How low can the energy of BeO go?

12 nonrelativistic electrons move in the continuum among 2 fixed point nuclei: one of charge 8 and one of charge 4. All Coulomb terms are included. E is the infimum of the ground-state energy, in hartrees, over all positions of the nuclei at which balls around them don't overlap, of radius 1 bohr for O and 1 bohr for Be. Bound it by hand.

Final and intermediate bounds are rounded outwards (lower ones down, upper ones up) unless marked ≈, with the constant K rounded down. Gaps come from the printed bounds.

1. The united atom. Drop every repulsion, and give a nucleus of charge Z the share Z/12 of the kinetic energy. The Hamiltonian becomes an average of bare atoms of charge 12, whose shells fill as 2, 8, 2:
E ≥ −72·(2 + 8/4 + 2/9) = −304.

2. The nearest nucleus. The potential is linear in each nuclear charge, so at worst each is 0 or 8. By Baxter's inequality the whole potential energy is at least −Σ 17/dᵢ, where dᵢ is electron i's distance from the nearest nucleus. The kinetic energy at density ρ is at least K∫ρ^(5/3) (Lieb–Thirring), with K = 2.23 (Frank, Hundertmark, Jex and Nam), and Kρ^(5/3) − Wρ ≥ −cW₊^(5/2) with c = 0.4(0.6/K)^(3/2). Here c ≤ 0.0559. For W = 17/d − 17/0.4, ∫W₊^(5/2) ≤ 2·(5π²/4)·17^(5/2)·√0.4 ≤ 18600, so
E ≥ −0.0559·18600 − 12·17/0.4 ≥ −1549.8.

3. Neutral balls. By Lieb and Oxford, Σ 1/rᵢⱼ averages at least the Hartree energy D less 1.68∫ρ^(4/3). Since 1.68ρ^(4/3) ≤ 0.3ρ^(5/3) + 0.84²ρ/0.3, that costs 0.84²·12/0.3 ≤ 28.23 and leaves K = 1.93, with c ≤ 0.0694. Replace D by its tangent at a set of spherical clouds, each of which screens one nucleus to W = Z(1 − r/R)²/r within a radius R that fits in its ball. By Newton's theorem the clouds' mutual energy cancels the nuclear repulsion. Each cloud's own energy is 2Z²/(3R), and ∫W^(5/2) = (2048π/693)Z^(5/2)√R.
O, with R = 0.81: 2·8²/(3·0.81) + 0.0694·(2048π/693)·8^(5/2)·√0.81 ≤ 157.7
Be, with R = 1: 2·4²/3 + 0.0694·(2048π/693)·4^(5/2)·√1 ≤ 31.29
So E ≥ −157.7 − 31.29 − 28.23 ≥ −217.3.

4. Separate atoms as the trial state. For this bound, take the fillings 1s² 2p⁶ and 1s² 2p², which needn't be the atom's own. Average over determinants and drop exchange. By Newton's theorem each pair repels by at most ⟨1/r⟩ of its later member, so each subshell sees a point charge Z* and can be hydrogenic. Within a nodeless one there is a further factor 1 − C(4n, 2n)/16ⁿ, at most 5/8 for 1s and 0.73 for 2p.
O 1s²: Z* = 8 − 5/16 = 7.6875, energy −2·7.6875²/2 ≤ −59.09
O 2p⁶: Z* = 8 − 2 − 2.5·0.73 = 4.175, energy −6·4.175²/8 ≤ −13.07
Be 1s²: Z* = 4 − 5/16 = 3.6875, energy −2·3.6875²/2 ≤ −13.59
Be 2p²: Z* = 4 − 2 − 0.5·0.73 = 1.635, energy −2·1.635²/8 ≤ −0.66
Adding the atoms, E ≤ −72.16 − 14.25 ≤ −86.4.

Result: −217.3 ≤ E ≤ −86.4. Relative to the trial state's total binding, 86.4, the gaps are 252% (united atom), 1694% (Baxter and Lieb–Thirring) and 152% (neutral balls). Step 1 isn't extensive: for 4 copies of BeO the united atom gives −1152·(2 + 8/4 + 18/9 + 20/16) = −8352, below step 2's −6199.2.